Which rows of the Q and G conditions a lower bound can do without

Example 1: the molecule FHO₂ (SMILES OOF), in 6-31G*

The molecule FHO₂ (SMILES OOF, with its heavy atoms numbered from the left). Its nuclei are fixed at these points, in Å:
O1 0.126 −0.219 −1.1
O2 −0.043 0.566 −0.037
F 0.009 −0.244 1.161
H −0.745 −0.584 −1.355
We keep 20 electrons in 41 localized RHF/6-31G* orbitals, and freeze 6 core electrons. Filled in Hartree–Fock: 1 = sp(O1), 2 = p(O1), 3 = σ(O1–O2), 4 = σ(O1–H), 5 = s(O2), 6 = p(O2), 7 = σ(O2–F), 8 = s(F), 9 = p(F), 10 = p′(F). Empty: 11 = σ*(O1–O2), 12 = σ*(O1–H), 13 = σ*(O2–F). Outer (empty, and beyond the valence shells): 14–22 = s, px, py, pz, dxy, dyz, dz², dxz, dx²−y² on O1; 23–31 = s, px, py, pz, dxy, dyz, dz², dxz, dx²−y² on O2; 32–40 = s, px, py, pz, dxy, dyz, dz², dxz, dx²−y² on F; 41 = s on H.

H is the Hamiltonian in these orbitals, defined by its integrals rounded to doubles, and E₀ is its lowest singlet energy, in this finite basis and not the continuum. Energies are in millihartree, measured from the Hartree–Fock energy, rounded to −249.48673 hartree. Hartree–Fock means the solution that our iterations reach, which need not be the lowest. Bounds are proved, rounding errors included, and other numbers are only computed. The bounds are rounded outwards, and the windows between them come from the printed numbers, as do percentages. A solve can stop short of its optimum, usually by under 0.1 millihartree, so two solves of the same program can differ slightly.

A lower bound L comes from a semidefinite program that writes H − L as a sum of squares, plus terms that vanish at this electron number and spin. The P, Q and G conditions supply the squares O†O in which O is a sum of terms a_p a_q (P), of terms a†_p a†_q (Q), or of terms a†_p a_q and a constant (G). The dual program minimizes the energy over one- and two-electron density matrices that give the vanishing terms a zero mean and no allowed square a negative one. No real state need have these relaxed density matrices. A square's mean is a quadratic form in its coefficients, so each condition says that this form's matrix has no negative eigenvalue. To write it, we normal-order the terms with respect to Hartree–Fock, and count distinct products of spin-orbital operators as orthonormal.

An upper bound comes from a trial state, for which we try two or more choices of orbitals and starting point, suggested by a rough solve of a larger program that also has squares of cubic operators, and keep the most promising. Apart from the bound, we compute the state's second-order perturbation correction, from a random sample of its terms if there are too many to sum.

A selected-CI trial state of about 1 million determinants in localized orbitals gives E₀ ≤ −551.0, and second-order perturbation theory would lower its energy by 18.5. P, Q and G give E₀ ≥ −741.6, so the window between the bounds is 190.6 wide.

Each of P, Q and G splits into blocks by the spin of O, with a row for each of its orthonormal two-operator terms. The table describes an optimal certificate. A block's weight is the sum of its squared coefficients, its rank counts the orthogonal squares that weigh over 1 millihartree, and its slack is the mean of its squares in the trial state. A spin multiplet of squares counts once in the rank, and in full in the weight.
block | rows | rank | weight | slack
singlet P | 861 | 477 | 42000 | 26.7
triplet P | 820 | 368 | 98000 | 22.5
singlet Q | 861 | 36 | 3900 | 11.9
triplet Q | 820 | 7 | 710 | 3.1
singlet G | 1681 | 310 | 84000 | 94.2
triplet G | 1681 | 198 | 41000 | 32.0

We now remove rows from Q and G, to make the program smaller. We sort the orbitals into classes: d = 18–22, 27–31, 36–40 (outer d or f); f = 1–10 (filled); e = 11–13 (empty valence); o = 14–17, 23–26, 32–35, 41 (other outer). The rows d†o of G are the terms a†_p a_q with p in d and q in o, the rows d†o† of Q are the terms a†_p a†_q, and ∗ is any orbital. Each round tries several removals, solves each roughly to find its loss, and keeps the one that loses least per row. We then solve that one accurately, so its bound can differ a little from what the loss suggests. Before solving, we find the rows' weight in the present certificate, and their deletion cost: the mean that the squares would have at the relaxed density matrices, where they now vanish, if we just deleted those terms.

A round's candidates are all such sets of rows, each within one block, that hold over 3.5% of the rows left in Q and G, counting as one any that would remove the same pairs of orbitals from the same block. With P, Q and G alone, we pass over any candidate that has 30% or more of the weight that Q and G began with. If we have more than eight to choose from, we try the four with the lowest value of (deletion cost + 0.01 × weight + 0.3)/rows^1.5, and four others at random. We leave out of the tables any whose solve doesn't converge. We stop after 11 rounds, or sooner if our losses reach half the window of P, Q and G, or if a round has fewer than four removals to compare.

Round 1, with 5043 rows of Q and G. We try 8 of the 30 candidates.
removal | rows | weight | deletion cost
(a) d†∗† from singlet Q | 510 | 54 | 18.1
(b) d†o† from triplet Q | 195 | 0.0 | 0.01
(c) d†∗† from triplet Q | 495 | 34 | 0.51
(d) o†∗† from triplet Q | 442 | 35 | 0.81
(e) ∗†∗† from triplet Q | 820 | 710 | 0.00
(f) d†∗ from triplet G | 615 | 3800 | 17.9
(g) f†∗ from triplet G | 410 | 30000 | 73.9
(h) ∗†d from triplet G | 615 | 24000 | 32.7
Losses (here and below, from the unrounded bounds), smallest first: (b) 0.02, (c) 0.51, (d) 0.81, (e) 2.0, (a) 12.1, (f) 34.9, (h) 72.4, (g) 114.
We remove (b), which leaves E₀ ≥ −741.6, a window of 190.6.

Round 2, with 4848 rows of Q and G. We try 8 of the 29 candidates.
removal | rows | weight | deletion cost
(a) d†o† from singlet Q | 195 | 1.1 | 1.1
(b) d†∗† from singlet Q | 510 | 54 | 18.1
(c) o†∗† from singlet Q | 455 | 41 | 14.8
(d) d†∗† from triplet Q | 300 | 33 | 0.50
(e) o†∗† from triplet Q | 247 | 35 | 0.80
(f) ∗†∗† from triplet Q | 625 | 710 | 0.00
(g) d†d from triplet G | 225 | 3100 | 4.0
(h) o†∗ from triplet G | 533 | 2800 | 27.5
Losses, smallest first: (d) 0.49, (e) 0.79, (a) 1.5, (f) 2.0, (g) 7.2, (b) 12.1, (c) 12.6, (h) 41.7.
We remove (d), which leaves E₀ ≥ −742.1, a window of 191.1.

Round 3, with 4548 rows of Q and G. We try 8 of the 30 candidates.
removal | rows | weight | deletion cost
(a) d†o† from singlet Q | 195 | 1.1 | 1.1
(b) d†∗† from singlet Q | 510 | 54 | 18.2
(c) o†∗† from singlet Q | 455 | 41 | 14.8
(d) ∗†∗† from singlet Q | 861 | 3900 | 0.00
(e) o†∗† from triplet Q | 247 | 29 | 0.67
(f) ∗†∗† from triplet Q | 325 | 550 | 0.00
(g) ∗†o from singlet G | 533 | 28000 | 217
(h) o†∗ from triplet G | 533 | 2800 | 27.5
Losses, smallest first: (e) 0.63, (a) 1.4, (f) 1.5, (b) 12.1, (c) 12.7, (d) 29.2, (h) 41.8, (g) 5470.
We remove (e), which leaves E₀ ≥ −742.7, a window of 191.7.

Round 4, with 4301 rows of Q and G. We try 8 of the 27 candidates.
removal | rows | weight | deletion cost
(a) d†o† from singlet Q | 195 | 1.1 | 1.1
(b) d†∗† from singlet Q | 510 | 54 | 18.1
(c) f†∗† from singlet Q | 365 | 3900 | 52.4
(d) o†∗† from singlet Q | 455 | 42 | 14.9
(e) ∗†∗† from singlet Q | 861 | 4000 | 0.00
(f) o†d from singlet G | 195 | 1700 | 4.3
(g) ∗†o from singlet G | 533 | 29000 | 218
(h) d†∗ from triplet G | 615 | 3900 | 17.8
Losses, smallest first: (a) 1.5, (f) 9.6, (b) 12.2, (d) 12.9, (c) 29.6, (e) 29.6, (h) 35.2, (g) 5830.
We remove (a), which leaves E₀ ≥ −744.2, a window of 193.2.

Round 5, with 4106 rows of Q and G. We try 8 of the 31 candidates.
removal | rows | weight | deletion cost
(a) d†f† from singlet Q | 150 | 37 | 1.2
(b) d†∗† from singlet Q | 315 | 51 | 15.6
(c) f†∗† from singlet Q | 365 | 3500 | 48.1
(d) ∗†∗† from singlet Q | 666 | 3600 | 0.00
(e) o†o from singlet G | 169 | 4300 | 35.6
(f) ∗†f from singlet G | 410 | 7300 | 651
(g) d†o from triplet G | 195 | 640 | 2.0
(h) ∗†d from triplet G | 615 | 24000 | 33.6
Losses, smallest first: (a) 1.7, (g) 1.9, (b) 10.7, (c) 28.1, (d) 28.1, (h) 75.5, (e) 4390, (f) 12000.
We remove (g), which leaves E₀ ≥ −746.1, a window of 195.1.

Round 6, with 3911 rows of Q and G. We try 8 of the 30 candidates.
removal | rows | weight | deletion cost
(a) d†f† from singlet Q | 150 | 38 | 1.2
(b) d†∗† from singlet Q | 315 | 53 | 16.2
(c) ∗†∗† from singlet Q | 666 | 3600 | 0.00
(d) d†d from singlet G | 225 | 9400 | 24.1
(e) d†∗ from singlet G | 615 | 11000 | 167
(f) ∗†f from singlet G | 410 | 7300 | 653
(g) o†d from triplet G | 195 | 620 | 1.6
(h) ∗†f from triplet G | 410 | 2800 | 80.8
Losses, smallest first: (g) 1.7, (a) 1.8, (b) 11.0, (c) 28.4, (h) 104, (d) 1440, (e) 2180, (f) 12000.
We remove (g), which leaves E₀ ≥ −747.8, a window of 196.8.

Round 7, with 3716 rows of Q and G. We try 8 of the 29 candidates.
removal | rows | weight | deletion cost
(a) d†f† from singlet Q | 150 | 39 | 1.3
(b) d†∗† from singlet Q | 315 | 55 | 16.4
(c) o†∗† from singlet Q | 260 | 43 | 13.4
(d) ∗†∗† from singlet Q | 666 | 3700 | 0.00
(e) d†o from singlet G | 195 | 1400 | 5.0
(f) d†d from triplet G | 225 | 2500 | 3.1
(g) o†∗ from triplet G | 338 | 1600 | 27.7
(h) ∗†f from triplet G | 410 | 2800 | 82.2
Losses, smallest first: (a) 1.8, (f) 7.6, (e) 11.0, (b) 11.2, (c) 12.1, (d) 28.5, (g) 42.5, (h) 105.
We remove (a), which leaves E₀ ≥ −749.7, a window of 198.7.

Round 8, with 3566 rows of Q and G. We try 8 of the 33 candidates.
removal | rows | weight | deletion cost
(a) d†∗† from singlet Q | 165 | 14 | 13.7
(b) f†o† from singlet Q | 130 | 23 | 0.64
(c) o†∗† from singlet Q | 260 | 35 | 12.1
(d) ∗†∗† from singlet Q | 516 | 3200 | 0.00
(e) ∗†f from singlet G | 410 | 7500 | 658
(f) d†∗ from triplet G | 420 | 2500 | 18.7
(g) f†∗ from triplet G | 410 | 32000 | 80.6
(h) o†f from triplet G | 130 | 26 | 24.8
Losses, smallest first: (b) 1.6, (a) 9.3, (c) 11.0, (h) 19.8, (d) 26.6, (f) 35.6, (g) 133, (e) 12300.
We remove (b), which leaves E₀ ≥ −751.3, a window of 200.3.

Round 9, with 3436 rows of Q and G. We try 8 of the 35 candidates.
removal | rows | weight | deletion cost
(a) d†∗† from singlet Q | 165 | 13 | 13.1
(b) ∗†∗† from singlet Q | 386 | 3000 | 0.00
(c) d†o from singlet G | 195 | 1400 | 4.9
(d) f†d from singlet G | 150 | 30000 | 145
(e) ∗†e from singlet G | 123 | 4700 | 152
(f) d†∗ from triplet G | 420 | 2600 | 18.9
(g) f†o from triplet G | 130 | 10000 | 30.8
(h) o†f from triplet G | 130 | 26 | 25.0
Losses, smallest first: (a) 8.8, (c) 11.2, (h) 20.2, (b) 25.1, (g) 27.2, (f) 35.9, (d) 754, (e) 2060.
We remove (a), which leaves E₀ ≥ −760.0, a window of 209.0.

Round 10, with 3271 rows of Q and G. We try 8 of the 34 candidates.
removal | rows | weight | deletion cost
(a) o†∗† from singlet Q | 130 | 5.4 | 5.2
(b) ∗†∗† from singlet Q | 221 | 1200 | 0.00
(c) d†f from singlet G | 150 | 140 | 140
(d) o†∗ from singlet G | 533 | 6500 | 227
(e) d†∗ from triplet G | 420 | 3400 | 22.4
(f) f†o from triplet G | 130 | 12000 | 35.0
(g) e†∗ from triplet G | 123 | 4500 | 44.8
(h) o†∗ from triplet G | 338 | 1500 | 33.0
Losses, smallest first: (a) 5.2, (b) 16.3, (f) 31.3, (e) 46.0, (h) 52.0, (g) 61.7, (c) 437, (d) 7080.
We remove (a), which leaves E₀ ≥ −765.2, a window of 214.2.

Round 11, with 3141 rows of Q and G. We try 8 of the 32 candidates.
removal | rows | weight | deletion cost
(a) d†o from singlet G | 195 | 1600 | 6.2
(b) o†d from singlet G | 195 | 2000 | 5.7
(c) ∗†f from singlet G | 410 | 8400 | 676
(d) d†∗ from triplet G | 420 | 3300 | 21.8
(e) f†o from triplet G | 130 | 12000 | 37.4
(f) o†o from triplet G | 169 | 1500 | 3.1
(g) o†∗ from triplet G | 338 | 1600 | 35.9
(h) ∗†f from triplet G | 410 | 2000 | 104
Losses, smallest first: (f) 5.5, (b) 11.5, (a) 12.2, (e) 33.7, (d) 44.7, (g) 59.7, (h) 126, (c) 15400.
We remove (f), which leaves E₀ ≥ −770.8, a window of 219.8.

In all, removing 41% of the rows of Q and G has taken the window from 190.6 to 219.8.

Example 2: hydrogen peroxide with its O1–O2 bond stretched to 2.40 Å, in 6-31G

The definitions and methods carry over from above, with every symbol now referring to this example.

Hydrogen peroxide (H₂O₂, SMILES OO, with its heavy atoms numbered from the left), with its O1–O2 bond stretched from 1.42 to 2.40 Å. Its nuclei are fixed at these points, in Å:
O1 0.244 1.175 0
O2 −0.244 −1.175 0
H3 −0.64 1.565 0
H4 0.64 −1.565 0
We keep 14 electrons in 20 localized RHF/6-31G orbitals, and freeze 4 core electrons. Filled in Hartree–Fock: 1 = sp(O1), 2 = pz(O1), 3 = σ(O1–O2), 4 = σ(O1–H3), 5 = sp(O2), 6 = pz(O2), 7 = σ(O2–H4). Empty: 8 = σ*(O1–O2), 9 = σ*(O1–H3), 10 = σ*(O2–H4). Outer (empty, and beyond the valence shells): 11–14 = s, px, py, pz on O1; 15–18 = s, px, py, pz on O2; 19 = s on H3; 20 = s on H4.

Energies are in millihartree, measured from the Hartree–Fock energy, rounded to −150.54724 hartree.

The T2′ condition supplies (C + u)†(C + u) + (C + v)(C + v)†, whose three-body parts cancel. Here C is a sum of cubic terms a†_p a_q a_r, and u and v are sums of single annihilators. We use the doublet part of T2′, in which C has spin ½ and is a sum of terms E_pq a_r, where E_pq = a†_p↑ a_q↑ + a†_p↓ a_q↓.

A selected-CI trial state of about 1 million determinants in localized orbitals gives E₀ ≤ −388.7, and second-order perturbation theory would lower its energy by 0.21. P, Q and G give E₀ ≥ −443.8, so the window between the bounds is 55.1 wide.

We also impose T2′ on the 2254 index triples pqr with at least two indices occupied in the mean field, and keep it throughout this search. Then E₀ ≥ −428.4, a window of 39.7.

The table describes an optimal certificate, apart from its T2′ squares. With T2′, the ranks can depend on how many squares our solver starts with, and need not be what the optimum requires.
block | rows | rank | weight | slack
singlet P | 210 | 83 | 9400 | 2.4
triplet P | 190 | 68 | 14000 | 3.5
singlet Q | 210 | 23 | 2100 | 4.2
triplet Q | 190 | 5 | 96 | 0.3
singlet G | 400 | 65 | 18000 | 15.3
triplet G | 400 | 32 | 5700 | 3.9

We now remove rows from Q and G, to make the program smaller. We sort the orbitals into classes: c = 3, 8 (most correlated, with an occupation in the trial state more than 0.3 from Hartree–Fock's); f = 1, 2, 4–7 (other filled); e = 9–20 (other empty). The rows c†e of G are the terms a†_p a_q with p in c and q in e, the rows c†e† of Q are the terms a†_p a†_q, and ∗ is any orbital.

Round 1, with 1200 rows of Q and G. We try 8 of the 26 candidates.
removal | rows | weight | deletion cost
(a) ∗†∗† from singlet Q | 210 | 2100 | 0.00
(b) f†e† from triplet Q | 72 | 7.8 | 0.03
(c) e†e† from triplet Q | 66 | 0.0 | 0.01
(d) e†∗† from triplet Q | 162 | 7.9 | 0.11
(e) ∗†∗† from triplet Q | 190 | 96 | 0.00
(f) ∗†e from singlet G | 240 | 14000 | 196
(g) e†e from triplet G | 144 | 1500 | 2.0
(h) ∗†e from triplet G | 240 | 5300 | 19.7
Losses (here and below, from the unrounded bounds), smallest first: (c) 0.00, (b) 0.02, (d) 0.05, (e) 0.10, (g) 2.1, (h) 7.2, (a) 28.2, (f) 3540.
We remove (c), which leaves E₀ ≥ −428.4, a window of 39.7.

Round 2, with 1134 rows of Q and G. We try 8 of the 29 candidates.
removal | rows | weight | deletion cost
(a) f†∗† from singlet Q | 105 | 1900 | 10.4
(b) e†e† from singlet Q | 78 | 8.5 | 8.4
(c) f†e† from triplet Q | 72 | 6.2 | 0.03
(d) f†∗† from triplet Q | 99 | 66 | 0.06
(e) e†∗† from triplet Q | 96 | 6.3 | 0.10
(f) ∗†∗† from triplet Q | 124 | 92 | 0.00
(g) e†e from singlet G | 144 | 3800 | 49.1
(h) ∗†c from triplet G | 40 | 110 | 6.6
Losses, smallest first: (c) 0.02, (e) 0.05, (d) 0.11, (f) 0.11, (h) 3.3, (b) 6.5, (a) 26.6, (g) 3190.
We remove (c), which leaves E₀ ≥ −428.4, a window of 39.7.

Round 3, with 1062 rows of Q and G. We try 8 of the 27 candidates.
removal | rows | weight | deletion cost
(a) f†e† from singlet Q | 72 | 30 | 1.0
(b) e†∗† from singlet Q | 174 | 47 | 13.2
(c) ∗†∗† from singlet Q | 210 | 2100 | 0.00
(d) ∗†∗† from triplet Q | 52 | 80 | 0.00
(e) ∗†∗ from singlet G | 400 | 18000 | 2.6
(f) f†e from triplet G | 72 | 3400 | 16.0
(g) e†e from triplet G | 144 | 1500 | 2.0
(h) e†∗ from triplet G | 240 | 1500 | 16.8
Losses, smallest first: (d) 0.08, (a) 1.7, (g) 2.1, (f) 3.9, (h) 6.5, (b) 11.2, (c) 28.4, (e) 3730.
We remove (d), which leaves E₀ ≥ −428.5, a window of 39.8.

Round 4, with 1010 rows of Q and G. We try 8 of the 28 candidates.
removal | rows | weight | deletion cost
(a) f†e† from singlet Q | 72 | 30 | 1.0
(b) e†e† from singlet Q | 78 | 8.5 | 8.3
(c) e†∗† from singlet Q | 174 | 47 | 13.1
(d) ∗†∗† from singlet Q | 210 | 2100 | 0.00
(e) c†∗ from singlet G | 40 | 2600 | 49.2
(f) ∗†f from singlet G | 120 | 2900 | 180
(g) ∗†f from triplet G | 120 | 270 | 15.5
(h) ∗†∗ from triplet G | 400 | 5700 | 0.00
Losses, smallest first: (a) 1.8, (g) 4.0, (b) 6.5, (h) 7.3, (c) 11.3, (d) 29.2, (e) 527, (f) 1160.
We remove (h), which leaves E₀ ≥ −435.8, a window of 47.1.

Round 5, with 610 rows of Q and G. We try 8 of the 20 candidates.
removal | rows | weight | deletion cost
(a) f†e† from singlet Q | 72 | 27 | 1.3
(b) f†∗† from singlet Q | 105 | 2600 | 14.1
(c) e†e† from singlet Q | 78 | 13 | 12.6
(d) e†∗† from singlet Q | 174 | 50 | 18.0
(e) ∗†∗† from singlet Q | 210 | 2800 | 0.00
(f) c†e from singlet G | 24 | 2200 | 15.2
(g) e†c from singlet G | 24 | 77 | 43.6
(h) e†∗ from singlet G | 240 | 3300 | 192
Losses, smallest first: (a) 2.3, (c) 8.2, (d) 12.8, (b) 27.7, (e) 29.9, (g) 106, (f) 169, (h) 4180.
We remove (a), which leaves E₀ ≥ −438.1, a window of 49.4.

Round 6, with 538 rows of Q and G. We try 8 of the 20 candidates.
removal | rows | weight | deletion cost
(a) f†f† from singlet Q | 21 | 1700 | 11.1
(b) e†e† from singlet Q | 78 | 12 | 12.1
(c) e†∗† from singlet Q | 102 | 22 | 15.7
(d) ∗†∗† from singlet Q | 138 | 2400 | 0.00
(e) c†e from singlet G | 24 | 2300 | 16.6
(f) f†e from singlet G | 72 | 8400 | 106
(g) e†∗ from singlet G | 240 | 3300 | 193
(h) ∗†∗ from singlet G | 400 | 18000 | 3.5
Losses, smallest first: (b) 7.8, (c) 10.6, (a) 23.9, (d) 27.6, (e) 178, (f) 335, (g) 4640, (h) 5030.
We remove (b), which leaves E₀ ≥ −445.8, a window of 57.1.

Round 7, with 460 rows of Q and G. We try 8 of the 18 candidates.
removal | rows | weight | deletion cost
(a) c†e† from singlet Q | 24 | 7.2 | 2.6
(b) c†∗† from singlet Q | 39 | 400 | 1.9
(c) f†f† from singlet Q | 21 | 730 | 2.0
(d) f†∗† from singlet Q | 33 | 920 | 2.2
(e) ∗†∗† from singlet Q | 60 | 1100 | 0.00
(f) c†e from singlet G | 24 | 2300 | 17.9
(g) ∗†c from singlet G | 40 | 1200 | 95.3
(h) ∗†∗ from singlet G | 400 | 18000 | 3.6
Losses, smallest first: (a) 2.8, (c) 17.2, (d) 17.7, (b) 18.2, (e) 19.9, (f) 191, (g) 674, (h) 5440.
We remove (a), which leaves E₀ ≥ −448.6, a window of 59.9.

Round 8, with 436 rows of Q and G. We try 8 of the 16 candidates.
removal | rows | weight | deletion cost
(a) f†∗† from singlet Q | 33 | 640 | 0.74
(b) ∗†∗† from singlet Q | 36 | 750 | 0.00
(c) c†e from singlet G | 24 | 2300 | 18.3
(d) c†∗ from singlet G | 40 | 2700 | 71.6
(e) e†e from singlet G | 144 | 3200 | 44.8
(f) ∗†c from singlet G | 40 | 1100 | 94.7
(g) ∗†e from singlet G | 240 | 14000 | 203
(h) ∗†∗ from singlet G | 400 | 18000 | 4.4
Losses, smallest first: (a) 15.1, (b) 17.1, (c) 227, (f) 746, (d) 1200, (e) 4290, (g) 5240, (h) 6130.
We remove (a), which leaves E₀ ≥ −463.7, a window of 75.0.

In all, removing 66% of the rows of Q and G has taken the window from 39.7 to 75.0.